Two electrons in BH₃⁶⁺, with neighbouring nuclei 0.4 bohr apart

Nuclei of charges 5, 1, 1 and 1 are fixed with the last three 0.4 bohr from the first, along perpendicular axes. In atomic units and in the continuum, an electron has h = −∇²/2 − Σ Zₖ/rₖ. Bound the lowest level E of H = h₁ + h₂ + 1/r₁₂.

Final and intermediate bounds are rounded outwards (lower ones down, upper ones up). Gaps come from the printed bounds.

1. The united atom. Sharing the kinetic energy and the repulsion as 5/8, 1/8, 1/8, 1/8 makes H an average of ions of charge 8. Their bare ground state has ⟨r₁₂⟩ = 35/128, so Bazley's projection gives E ≥ −64 + min(128/35, 24) = −2112/35 ≥ −60.35.

2. The two lowest levels e₁ and e₂ of h. With K = (κ² − ∇²)/2, each 1/rₖ is K/κ on e^(−κrₖ) and at most K/(2κ) on its K-orthogonal complement (Coulomb Sturmians). In K's inner product their normalized overlap is S = (1 + κd)e^(−κd) at distance d. So h's nth level is at least −κ²/2 if Σ Zₖ + λₙ ≤ 2κ, where λₙ is the nth largest eigenvalue of SₖₗZₗ.
At κ = 6.63, S is at most 0.2576 (d = 0.4) and 0.1117 (d = 0.4√2), and λ₁ is at most the largest row sum with the weights 1, 0.32, 0.32, 0.32:
nucleus 1: 5 + 0.96·0.2576 ≤ 5.248
nuclei 2, 3 and 4: 1 + (5·0.2576 + 0.64·0.1117)/0.32 ≤ 5.249
As 8 + 5.249 ≤ 2·6.63, e₁ ≥ −6.63²/2 ≥ −21.98.
At κ = 4.76, S, rounded up by less than 0.001, is 0.433 and 0.250, and by interlacing λ₂ is at most the largest absolute row sum after removing nucleus 1:
nuclei 2, 3 and 4: 1 + 2·0.250 = 1.5
As 8 + 1.5 ≤ 2·4.76, e₂ ≥ −11.33. Without repulsion, E ≥ −2·21.98 = −43.96.

3. Projecting on the unknown orbital. With Δ = e₂ − e₁, the dipole sum rule limits each coordinate's variance in h's ground state to 1/(2Δ), so ⟨r₁₂⟩ ≤ √(3/Δ) for two electrons in it. Bazley's bound 2e₁ + min(√(Δ/3), Δ) rises with both levels, so their lower bounds may stand in.
E ≥ −2·21.98 + min(√(10.65/3), 10.65) ≥ −42.08.

4. A trial state. Put both electrons in e^(−s) at nucleus 1, with s = 5r. Its kinetic energy is (1/2)·5², its self-repulsion is (5/8)·5, and its potential is 5·v(s), with v = 1/s − (1/s + 1)e^(−2s).
Charge 5 at the centre: v = 1.
Charge 3 at distance 0.4: s = 2 and v ≥ 0.47252.
So E ≤ 5² − 10·(5 + 3·0.47252) + (5/8)·5 ≤ −36.05.

Result: −42.08 ≤ E ≤ −36.05. Relative to the trial state's total binding, 36.05, the gaps are 67.4% (united atom), 21.9% (no repulsion) and 16.7% (sum rule). A Gaussian basis gives e₁ ≈ −19.80 and e₂ ≈ −7.69 (uncertified), with which step 3 would give −37.59. Every triplet lies above −21.98 − 11.33 = −33.31, so at least 2.74 above E.

Second case. Nuclei of charges 5, 1, 1 and 1 are fixed with the last three 0.6 bohr from the first, along perpendicular axes.

1. The united atom. As in the last case.

2. The two lowest levels e₁ and e₂ of h.
At κ = 6.55, S is at most 0.0969 (d = 0.6) and 0.0253 (d = 0.6√2), and λ₁ is at most the largest row sum with the weights 1, 0.12, 0.12, 0.12:
nucleus 1: 5 + 0.36·0.0969 ≤ 5.035
nuclei 2, 3 and 4: 1 + (5·0.0969 + 0.24·0.0253)/0.12 ≤ 5.089
As 8 + 5.089 ≤ 2·6.55, e₁ ≥ −6.55²/2 ≥ −21.46.
At κ = 4.60, S, rounded up by less than 0.001, is 0.238 and 0.099, and by interlacing λ₂ is at most the largest absolute row sum after removing nucleus 1:
nuclei 2, 3 and 4: 1 + 2·0.099 = 1.198
As 8 + 1.198 ≤ 2·4.60, e₂ ≥ −10.58. Without repulsion, E ≥ −2·21.46 = −42.92.

3. Projecting on the unknown orbital.
E ≥ −2·21.46 + min(√(10.88/3), 10.88) ≥ −41.02.

4. A trial state. Put both electrons in e^(−s) at nucleus 1, with s = 4.8r. Its kinetic energy is (1/2)·4.8², its self-repulsion is (5/8)·4.8, and its potential is 4.8·v(s), with v = 1/s − (1/s + 1)e^(−2s).
Charge 5 at the centre: v = 1.
Charge 3 at distance 0.6: s = 2.88 and v ≥ 0.34297.
So E ≤ 4.8² − 9.6·(5 + 3·0.34297) + (5/8)·4.8 ≤ −31.83.

Result: −41.02 ≤ E ≤ −31.83. Relative to the trial state's total binding, 31.83, the gaps are 89.6% (united atom), 34.8% (no repulsion) and 28.9% (sum rule). A Gaussian basis gives e₁ ≈ −17.52 and e₂ ≈ −7.38 (uncertified), with which step 3 would give −33.20.

Third case. Nuclei of charges 5, 1, 1 and 1 are fixed with the last three 1.4 bohr from the first, along perpendicular axes.

1. The united atom. As in the last case.

2. The two lowest levels e₁ and e₂ of h.
At κ = 6.51, S is at most 0.0012 (d = 1.4) and 0.0001 (d = 1.4√2), and λ₁ is at most the largest row sum with the weights 1, 0.01, 0.01, 0.01:
nucleus 1: 5 + 0.03·0.0012 ≤ 5.001
nuclei 2, 3 and 4: 1 + (5·0.0012 + 0.02·0.0001)/0.01 ≤ 1.601
As 8 + 5.001 ≤ 2·6.51, e₁ ≥ −6.51²/2 ≥ −21.20.
At κ = 4.51, S, rounded up by less than 0.001, is 0.014 and 0.002, and by interlacing λ₂ is at most the largest absolute row sum after removing nucleus 1:
nuclei 2, 3 and 4: 1 + 2·0.002 = 1.004
As 8 + 1.004 ≤ 2·4.51, e₂ ≥ −10.18. Without repulsion, E ≥ −2·21.20 = −42.4.

3. Projecting on the unknown orbital.
E ≥ −2·21.20 + min(√(11.02/3), 11.02) ≥ −40.49.

4. A trial state. Put both electrons in e^(−s) at nucleus 1, with s = 4.7r. Its kinetic energy is (1/2)·4.7², its self-repulsion is (5/8)·4.7, and its potential is 4.7·v(s), with v = 1/s − (1/s + 1)e^(−2s).
Charge 5 at the centre: v = 1.
Charge 3 at distance 1.4: s = 6.58 and v ≥ 0.15197.
So E ≤ 4.7² − 9.4·(5 + 3·0.15197) + (5/8)·4.7 ≤ −26.25.

Result: −40.49 ≤ E ≤ −26.25. Relative to the trial state's total binding, 26.25, the gaps are 130% (united atom), 61.5% (no repulsion) and 54.2% (sum rule). A Gaussian basis gives e₁ ≈ −14.65 and e₂ ≈ −5.70 (uncertified), with which step 3 would give −27.57.